A wire network of eight cells at flux 1/12 per square

· 1 2 · ·
· 1 1 1 3
4 4 5 6 3
7 · 8 · ·

Equal digits mark the unit squares of one cell, and thin wires follow the cells' outlines. With f = 1/12 flux quanta per square, bound the lowest eigenvalue λ of (−i d/ds − a)², where a is the vector potential along a wire and junctions are Kirchhoff. In a superconductor, λ sets the Little–Parks shift of Tc.

Bounds are rounded outwards (lower ones down, upper ones up). Percentages come from the printed bounds.

From the picture's lower left corner, the junctions are at A(2, 4), B(3, 3), C(4, 3), D(1, 2), E(2, 2), F(3, 2), G(4, 2), H(0, 1), I(1, 1), J(2, 1), K(3, 1), L(4, 1). A ring of length P whose flux is δ from an integer costs at least (2πδ/P)². Share out each wire's kinetic energy among rings:

cells enclosed | wires | P | flux | level | share | share×level ≥
2 | AB AB′ | 4 | 1/12 | π²/576 | 2/3 | 0.0114
3 | CG CL GL | 6 | 1/6 | π²/324 | 1/6 | 0.0050
7 | HI HI′ | 4 | 1/12 | π²/576 | 2/3 | 0.0114
8 | JK JK′ | 4 | 1/12 | π²/576 | 1/2 | 0.0085
1, 3 | AB′ AD BC CL DE EF FG GL | 14 | 1/2 | π²/196 | 1/6 | 0.0083
1, 4 | AB′ AD BC CG DH EF EJ FG HI IJ | 14 | 1/2 | π²/196 | 1/6 | 0.0083
3, 6 | CG CL FG FK KL | 8 | 1/4 | π²/256 | 1/6 | 0.0064
5, 8 | EF EJ FK JK′ | 6 | 1/6 | π²/324 | 1/6 | 0.0050
1, 2, 5 | AB AD BC CG DE EJ FG FK JK | 12 | 1/2 | π²/144 | 1/6 | 0.0114
1, 2, 5, 6 | AB AD BC CG DE EJ GL JK KL | 12 | 7/12 | 25π²/5184 | 1/6 | 0.0079
3, 4, 5, 6 | CG CL DE DH EF FG HI IJ JK KL | 14 | 1/2 | π²/196 | 1/6 | 0.0083
4, 5, 7, 8 | DE DH EF FK HI′ IJ JK′ | 12 | 5/12 | 25π²/5184 | 1/6 | 0.0079
4, 5, 6, 7, 8 | DE DH EF FG GL HI′ IJ JK′ KL | 14 | 1/2 | π²/196 | 1/6 | 0.0083

No wire's shares may exceed 1 in all, and each wire collects share×level from every ring through it. The phase θ is for later.

wire | cells beside it | ℓ | θ = 2πf∫x dy | share used | cost per probability
AB | 2 | 2 | −π/2 | 1 | 0.0114 + 0.0114 + 0.0079 = 0.0307
AB′ | 1, 2 | 2 | −π/3 | 1 | 0.0114 + 0.0083 + 0.0083 = 0.0280
AD | 1 | 3 | −π/3 | 2/3 | 0.0083 + 0.0083 + 0.0114 + 0.0079 = 0.0359
BC | 1 | 1 | 0 | 2/3 | 0.0083 + 0.0083 + 0.0114 + 0.0079 = 0.0359
CG | 1, 3 | 1 | −2π/3 | 1 | 0.0050 + 0.0083 + 0.0064 + 0.0114 + 0.0079 + 0.0083 = 0.0473
CL | 3 | 4 | −5π/3 | 2/3 | 0.0050 + 0.0083 + 0.0064 + 0.0083 = 0.0280
DE | 1, 4 | 1 | 0 | 1 | 0.0083 + 0.0114 + 0.0079 + 0.0083 + 0.0079 + 0.0083 = 0.0521
DH | 4 | 2 | 0 | 2/3 | 0.0083 + 0.0083 + 0.0079 + 0.0083 = 0.0328
EF | 1, 5 | 1 | 0 | 1 | 0.0083 + 0.0083 + 0.0050 + 0.0083 + 0.0079 + 0.0083 = 0.0461
EJ | 4, 5 | 1 | −π/3 | 2/3 | 0.0083 + 0.0050 + 0.0114 + 0.0079 = 0.0326
FG | 1, 6 | 1 | 0 | 1 | 0.0083 + 0.0083 + 0.0064 + 0.0114 + 0.0083 + 0.0083 = 0.0510
FK | 5, 6 | 1 | −π/2 | 2/3 | 0.0064 + 0.0050 + 0.0114 + 0.0079 = 0.0307
GL | 3, 6 | 1 | −2π/3 | 2/3 | 0.0050 + 0.0083 + 0.0079 + 0.0083 = 0.0295
HI | 4, 7 | 1 | 0 | 1 | 0.0114 + 0.0083 + 0.0083 = 0.0280
HI′ | 7 | 3 | π/6 | 1 | 0.0114 + 0.0079 + 0.0083 = 0.0276
IJ | 4 | 1 | 0 | 2/3 | 0.0083 + 0.0083 + 0.0079 + 0.0083 = 0.0328
JK | 5, 8 | 1 | 0 | 1 | 0.0085 + 0.0114 + 0.0079 + 0.0083 = 0.0361
JK′ | 8 | 3 | π/6 | 1 | 0.0085 + 0.0050 + 0.0079 + 0.0083 = 0.0297
KL | 6 | 1 | 0 | 2/3 | 0.0064 + 0.0079 + 0.0083 + 0.0083 = 0.0309

The cheapest wire bounds the whole, so λ ≥ 0.0276, set by HI′. From above, London's trial state has constant modulus. If its phase winds (1, 0, 0, 0, 0, 0, 0, 0) times around the cells, its loop currents 2πj obey Kirchhoff's equations, with lengths as resistances and winding − flux as the source:

10j₁ − 2j₂ − j₃ − j₄ − j₅ − j₆ = 1 − 1/3
−2j₁ + 4j₂ = −1/12
−j₁ + 6j₃ − j₆ = −1/6
−j₁ + 6j₄ − j₅ − j₇ = −1/6
−j₁ − j₄ + 4j₅ − j₆ − j₈ = −1/12
−j₁ − j₃ − j₅ + 4j₆ = −1/12
−j₄ + 4j₇ = −1/12
−j₅ + 4j₈ = −1/12

Thus j ≈ (0.059761, 0.009047, −0.020633, −0.026277, −0.023352, −0.016889, −0.027403, −0.026671), and Σj×(right side) ≈ 0.054765. Times 4π², over the total length 31, this gives λ ≤ 0.06975. The windings (0, 0, 0, 0, 0, 0, 0, 0) give the next-lowest value, 0.08411.

Solving on each wire gives an exact count. The levels below k² number Σ⌊kℓ/π⌋ plus the negative pivots of the Hermitian matrix with diagonal Σ cot kℓ and off-diagonals −Σexp(iθ)/sin kℓ.

Here every kℓ is below π, so only the pivots count.

k | pivots, A to L | count
0.2488 | 4.76, 4.18, 4.57, 5.70, 8.92, 9.96, 6.47, 5.77, 3.92, 5.65, 4.47, 0.0051 | 0
0.2489 | 4.76, 4.18, 4.57, 5.70, 8.91, 9.95, 6.46, 5.76, 3.92, 5.64, 4.46, −0.00017 | 1

The count gives 0.061901 ≤ λ ≤ 0.061952. The rings reach 45% of that upper bound, and London's exceeds it by 13%.

The three methods at this and other fields:

flux f | rings' bound, best shares | λ | London's bound | windings
1/20 | 0.0172 | 0.0293 to 0.0294 | 0.0303 | (0, 0, 0, 0, 0, 0, 0, 0)
1/12 | 0.0290 | 0.061901 to 0.061952 | 0.0698 | (1, 0, 0, 0, 0, 0, 0, 0)
1/10 | 0.0350 | 0.0659 to 0.0660 | 0.0706 | (1, 0, 0, 0, 0, 0, 0, 0)
1/5 | 0.0391 | 0.130 to 0.131 | 0.183 | (1, 0, 0, 1, 0, 0, 0, 0)
3/10 | 0.0693 | 0.183 to 0.184 | 0.254 | (1, 0, 1, 1, 0, 0, 0, 0)
2/5 | 0.0406 | 0.188 to 0.189 | 0.295 | (2, 0, 1, 1, 1, 0, 0, 0)
1/2 | 0.0727 | 0.184 to 0.185 | 0.350 | (2, 0, 1, 1, 0, 1, 1, 1)